Free energy of a lattice gas with plaquette interactions

Each site of the infinite square lattice is empty (0) or occupied (1). Every 2×2 block has Boltzmann weight 2 with no particle or just a diagonal pair; 1 with one particle or three particles; and is otherwise forbidden. Bound κ = lim Z^(1/N), where Z sums these weights on a rectangle of N sites with free boundaries. The free energy per site is −kT ln κ.

Bounds are rounded outwards (lower ones down, upper ones up), and the gaps between them come from the printed numbers.

Let λₙ and μₙ be the growth factors of Z per row on an open strip and on a cylinder, with rows of n sites. Building Z column by column instead uses a matrix S that is symmetric, because the weights are mirror symmetric. Rayleigh's principle for S, with half of a strip as trial vector, gives κ^(n−m) ≥ λₙ/λₘ for odd m < n, and tr Sⁿ gives κⁿ ≤ μₙ for even n (Calkin–Wilf).

Each growth factor is the top eigenvalue of a transfer matrix T. Rows equivalent under spatial symmetry form one class. Entry (i, j) sums the weights of all rows of class j that can follow one of class i. Rows that are forbidden, or that nothing can follow, are left out.

Strip of 1, on 0, 1: T = [1 1; 1 1], so λ₁ = 2.
Strip of 2, on 00, 01, 11: T = [2 2 0; 1 2 1; 0 2 0] has the characteristic factor x³ − 4x² + 4, so λ₂ ≈ 3.7093.
Cylinder of 2, joined both ways round, on 00, 01, 11: T = [4 2 0; 1 4 1; 0 2 0] has the characteristic factor x³ − 8x² + 12x + 8, so μ₂ ≈ 5.6039.
Strip of 3, on 000, 001, 010, 011, 101, 111: T = [4 4 1 0 1 0; 2 1 2 1 0 0; 1 4 0 0 4 1; 0 1 0 1 2 0; 1 0 4 4 0 1; 0 0 1 0 1 0] maps (21, 12, 17, 6, 15, 4) to (164, 94, 133, 48, 117, 32), so 117/15 ≤ λ₃ ≤ 32/4. Numerically, λ₃ ≈ 7.8290.
Cylinder of 3, on 000, 001, 011: T = [8 6 0; 2 4 0; 0 0 4], so μ₃ = 10.
Strip of 4, on 0000, 0001, 0010, 0011, 0101, 0110, 0111, 1001, 1011, 1111: T = [8 8 4 0 2 0 0 2 0 0; 4 2 5 2 2 0 0 0 1 0; 2 5 2 0 4 0 1 2 0 0; 0 2 0 0 2 1 0 1 0 0; 1 2 4 2 8 0 2 0 4 1; 0 0 0 2 0 0 0 0 4 0; 0 0 1 0 2 0 0 0 1 0; 2 0 4 2 0 0 0 0 0 0; 0 1 0 0 4 2 1 0 2 0; 0 0 0 0 2 0 0 0 0 0] maps (297, 175, 167, 51, 203, 23, 38, 81, 72, 24) to (5012, 2953, 2815, 860, 3429, 390, 645, 1364, 1215, 406), so 1364/81 ≤ λ₄ ≤ 645/38. Numerically, λ₄ ≈ 16.876.
Cylinder of 4, on 0000, 0001, 0011, 0101, 0111, 1111: T = [16 16 0 2 0 0; 4 9 0 4 1 0; 0 0 2 0 0 0; 1 8 0 16 8 1; 0 1 0 4 1 0; 0 0 0 2 0 0] has the characteristic factor x⁵ − 42x⁴ + 452x³ − 504x² − 1248x + 128, so μ₄ ≈ 24.423.
Cylinder of 6, on 000000, 000001, 000011, 000101, 000111, 001001, 001011, 001111, 010101, 010111, 011011, 011111, 111111: T = [64 96 0 24 0 12 0 0 2 0 0 0 0; 16 44 0 25 4 8 0 0 4 1 0 0 0; 0 0 8 0 0 0 10 0 0 0 0 0 0; 4 25 0 36 8 4 0 0 16 8 0 1 0; 0 4 0 8 0 1 0 0 4 0 1 0 0; 4 16 0 8 2 8 0 0 0 0 0 0 0; 0 0 5 0 0 0 12 1 0 0 0 0 0; 0 0 0 0 0 0 2 0 0 0 0 0 0; 1 12 0 48 12 0 0 0 64 48 0 12 1; 0 1 0 8 0 0 0 0 16 4 4 1 0; 0 0 0 0 2 0 0 0 0 8 8 0 0; 0 0 0 1 0 0 0 0 4 1 0 0 0; 0 0 0 0 0 0 0 0 2 0 0 0 0], so μ₆ ≈ 112.99.

Each eigenvalue lies between a Rayleigh quotient and the largest ratio (Tv)ᵢ/vᵢ of a positive vector (Collatz–Wielandt), and what follows uses those enclosures unrounded, or the exact values. The table skips some odd n, takes the best m, and gives the least gap so far in ln κ over the estimated entropy, Δ ≈ 0.31 per site.
n | m | κ ≥ | κ ≤ | gap/Δ | time
2 | 1 | 1.8546 | 2.3673 | 79% | <0.01 s
3 | 1 | 1.9785 | – | 58% | <0.01 s
4 | 3 | 2.1555 | 2.2231 | 10% | <0.01 s
5 | 3 | 2.1645 | – | 8.6% | <0.01 s
6 | 5 | 2.1798 | 2.1988 | 2.8% | <0.01 s
8 | 7 | 2.1835 | 2.1912 | 1.1% | <0.01 s
10 | 9 | 2.1845 | 2.1882 | 0.55% | 0.02 s
12 | 11 | 2.1850 | 2.1869 | 0.28% | 0.06 s
14 | 13 | 2.18522 | 2.18619 | 0.14% | 0.2 s
16 | 15 | 2.18533 | 2.18586 | 0.078% | 1 s

Parity matters here: μ₃^(1/3) = 2.154 is below κ. The trial vector may also weight the states 0, 1 along each side of the strip: (3, 1) lifts √(λ₃/λ₁) from 1.9785 to 2.1640, and (2, 1) lifts √(λ₅/λ₃) from 2.1645 to 2.1830.

Altogether 0.78176 ≤ ln κ ≤ 0.78201. With all weights raised to the powers 1 ∓ 0.05, μ₁₆ gives κ ≤ 2.13589 and κ ≤ 2.23867. As ln κ is convex in that power, chords to κ ≥ 2.18533 bound its slope, the mean log weight per site: 0.457 ≤ ⟨ln w⟩ ≤ 0.483. So the entropy has 0.298 ≤ ln κ − ⟨ln w⟩ ≤ 0.326.